Kerr modes with hopping on an infinite chain of corner-sharing squares

The a are boson annihilation operators, with no limit on the numbers n = a†a. H is the sum of h over all shifts of the site numbers by multiples of 3. Enclose the ground-state energy per cell, e₀, for
  (a) h = −2a₁†a₁ − 8a₂†a₂ − 8a₃†a₃ + a₁†²a₁² + a₂†²a₂² + a₃†²a₃² − (2a₁ + 8a₂ + 8a₃ + 4a₂†a₁ + 4a₃†a₁ + a₄†a₂ + a₄†a₃ + h.c.)
  (b) h = −4a₁†a₁ − 8a₂†a₂ − 8a₃†a₃ + 3a₁†²a₁² + a₂†²a₂² + a₃†²a₃² − (8a₁ + 2a₂ + 2a₃ + 2a₂†a₁ + 2a₃†a₁ + 2a₄†a₂ + 2a₄†a₃ + h.c.)
  (c) h = 2a₁†a₁ + a₁†²a₁² + 2a₂†²a₂² + 2a₃†²a₃² − (12a₁ + 4a₂ + 4a₃ + 3a₂†a₁ + 3a₃†a₁ + 4a₄†a₂ + 4a₄†a₃ + h.c.)
  (d) h = a₁†a₁ + a₂†a₂ + a₃†a₃ + a₁†²a₁² + 3a₂†²a₂² + 3a₃†²a₃² − (4a₁ + 3a₂ + 3a₃ + 4a₂†a₁ + 4a₃†a₁ + 4a₄†a₂ + 4a₄†a₃ + h.c.)

Bounds are rounded outwards (lower ones down, upper ones up). Percentages come from the rounded numbers as printed.

(a) With |A|² = A†A, put each term that changes the n's into a square:
  4|a₁ − a₂|² = 4a₁†a₁ + 4a₂†a₂ − (4a₂†a₁ + h.c.)
  4|a₁ − a₃|² = 4a₁†a₁ + 4a₃†a₃ − (4a₃†a₁ + h.c.)
  |a₂ − a₄|² = a₂†a₂ + a₄†a₄ − (a₄†a₂ + h.c.)
  |a₃ − a₄|² = a₃†a₃ + a₄†a₄ − (a₄†a₃ + h.c.)
  (2/3)|−3 + a₁|² = 6 + (2/3)a₁†a₁ − (2a₁ + h.c.)
  (8/3)|−3 + a₂|² = 24 + (8/3)a₂†a₂ − (8a₂ + h.c.)
  (8/3)|−3 + a₃|² = 24 + (8/3)a₃†a₃ − (8a₃ + h.c.)
Since a†²a² = n(n − 1), what is left, up to shifts, is −54 and a function of each whole number n:
  n₁(n₁ − 1) − (38/3)n₁ ≥ −140/3, at n₁ = 7
  n₂(n₂ − 1) − (47/3)n₂ ≥ −208/3, at n₂ = 8
  n₃(n₃ − 1) − (47/3)n₃ ≥ −208/3, at n₃ = 8
The squares are nonnegative, so adding all this gives e₀ ≥ −718/3 ≥ −239.3334.

For an upper bound, take coherent states with α = (2.6, 2.8, 2.8) in every cell, which replace each a and a† by its α. Then ⟨h⟩ = −2·6.76 − 8·7.84 − 8·7.84 + 45.6976 + 61.4656 + 61.4656 − 4·2.6 − 16·2.8 − 16·2.8 − 8·7.28 − 8·7.28 − 2·7.28 − 2·7.28 = −215.9312.

Hence −239.3334 ≤ e₀ ≤ −215.9312, a gap of 11% of the trial energy's depth below the vacuum (at 0).

(b) Take
  (1/6)|4a₁ − 3a₂|² = (8/3)a₁†a₁ + (3/2)a₂†a₂ − (2a₂†a₁ + h.c.)
  (1/6)|4a₁ − 3a₃|² = (8/3)a₁†a₁ + (3/2)a₃†a₃ − (2a₃†a₁ + h.c.)
  (1/6)|3a₂ − 4a₄|² = (3/2)a₂†a₂ + (8/3)a₄†a₄ − (2a₄†a₂ + h.c.)
  (1/6)|3a₃ − 4a₄|² = (3/2)a₃†a₃ + (8/3)a₄†a₄ − (2a₄†a₃ + h.c.)
  4|−2 + a₁|² = 16 + 4a₁†a₁ − (8a₁ + h.c.)
  (1/5)|−5 + 2a₂|² = 5 + (4/5)a₂†a₂ − (2a₂ + h.c.)
  (1/5)|−5 + 2a₃|² = 5 + (4/5)a₃†a₃ − (2a₃ + h.c.)
What is left, up to shifts, is −26 and
  3n₁(n₁ − 1) − (56/3)n₁ ≥ −116/3, at n₁ = 4
  n₂(n₂ − 1) − (59/5)n₂ ≥ −204/5, at n₂ = 6
  n₃(n₃ − 1) − (59/5)n₃ ≥ −204/5, at n₃ = 6
So e₀ ≥ −2194/15 ≥ −146.2667.

For an upper bound, take coherent states with α = (1.8, 2.4, 2.4) in every cell. Then ⟨h⟩ = −4·3.24 − 8·5.76 − 8·5.76 + 3·10.4976 + 33.1776 + 33.1776 − 16·1.8 − 4·2.4 − 4·2.4 − 4·4.32 − 4·4.32 − 4·4.32 − 4·4.32 = −124.392.

Hence −146.2667 ≤ e₀ ≤ −124.392, a gap of 18% of the trial energy's depth below the vacuum (at 0).

(c) Take
  (1/2)|2a₁ − 3a₂|² = 2a₁†a₁ + (9/2)a₂†a₂ − (3a₂†a₁ + h.c.)
  (1/2)|2a₁ − 3a₃|² = 2a₁†a₁ + (9/2)a₃†a₃ − (3a₃†a₁ + h.c.)
  (1/3)|4a₂ − 3a₄|² = (16/3)a₂†a₂ + 3a₄†a₄ − (4a₄†a₂ + h.c.)
  (1/3)|4a₃ − 3a₄|² = (16/3)a₃†a₃ + 3a₄†a₄ − (4a₄†a₃ + h.c.)
  (6/5)|−5 + 2a₁|² = 30 + (24/5)a₁†a₁ − (12a₁ + h.c.)
  2|−2 + a₂|² = 8 + 2a₂†a₂ − (4a₂ + h.c.)
  2|−2 + a₃|² = 8 + 2a₃†a₃ − (4a₃ + h.c.)
What is left, up to shifts, is −46 and
  n₁(n₁ − 1) − (64/5)n₁ ≥ −238/5, at n₁ = 7
  2n₂(n₂ − 1) − (71/6)n₂ ≥ −47/2, at n₂ = 3
  2n₃(n₃ − 1) − (71/6)n₃ ≥ −47/2, at n₃ = 3
So e₀ ≥ −703/5 = −140.6.

For an upper bound, take coherent states with α = (2.6, 1.8, 1.8) in every cell. Then ⟨h⟩ = 2·6.76 + 45.6976 + 2·10.4976 + 2·10.4976 − 24·2.6 − 8·1.8 − 8·1.8 − 6·4.68 − 6·4.68 − 8·4.68 − 8·4.68 = −121.032.

Hence −140.6 ≤ e₀ ≤ −121.032, a gap of 16% of the trial energy's depth below the vacuum (at 0).

(d) Take
  (2/3)|2a₁ − 3a₂|² = (8/3)a₁†a₁ + 6a₂†a₂ − (4a₂†a₁ + h.c.)
  (2/3)|2a₁ − 3a₃|² = (8/3)a₁†a₁ + 6a₃†a₃ − (4a₃†a₁ + h.c.)
  (2/3)|3a₂ − 2a₄|² = 6a₂†a₂ + (8/3)a₄†a₄ − (4a₄†a₂ + h.c.)
  (2/3)|3a₃ − 2a₄|² = 6a₃†a₃ + (8/3)a₄†a₄ − (4a₄†a₃ + h.c.)
  (2/5)|−5 + 2a₁|² = 10 + (8/5)a₁†a₁ − (4a₁ + h.c.)
  (3/2)|−2 + a₂|² = 6 + (3/2)a₂†a₂ − (3a₂ + h.c.)
  (3/2)|−2 + a₃|² = 6 + (3/2)a₃†a₃ − (3a₃ + h.c.)
What is left, up to shifts, is −22 and
  n₁(n₁ − 1) − (169/15)n₁ ≥ −188/5, at n₁ = 6
  3n₂(n₂ − 1) − (25/2)n₂ ≥ −39/2, at n₂ = 3
  3n₃(n₃ − 1) − (25/2)n₃ ≥ −39/2, at n₃ = 3
So e₀ ≥ −493/5 = −98.6.

For an upper bound, take coherent states with α = (2.5, 1.5, 1.5) in every cell. Then ⟨h⟩ = 6.25 + 2.25 + 2.25 + 39.0625 + 3·5.0625 + 3·5.0625 − 8·2.5 − 6·1.5 − 6·1.5 − 8·3.75 − 8·3.75 − 8·3.75 − 8·3.75 = −77.8125.

Hence −98.6 ≤ e₀ ≤ −77.8125, a gap of 27% of the trial energy's depth below the vacuum (at 0).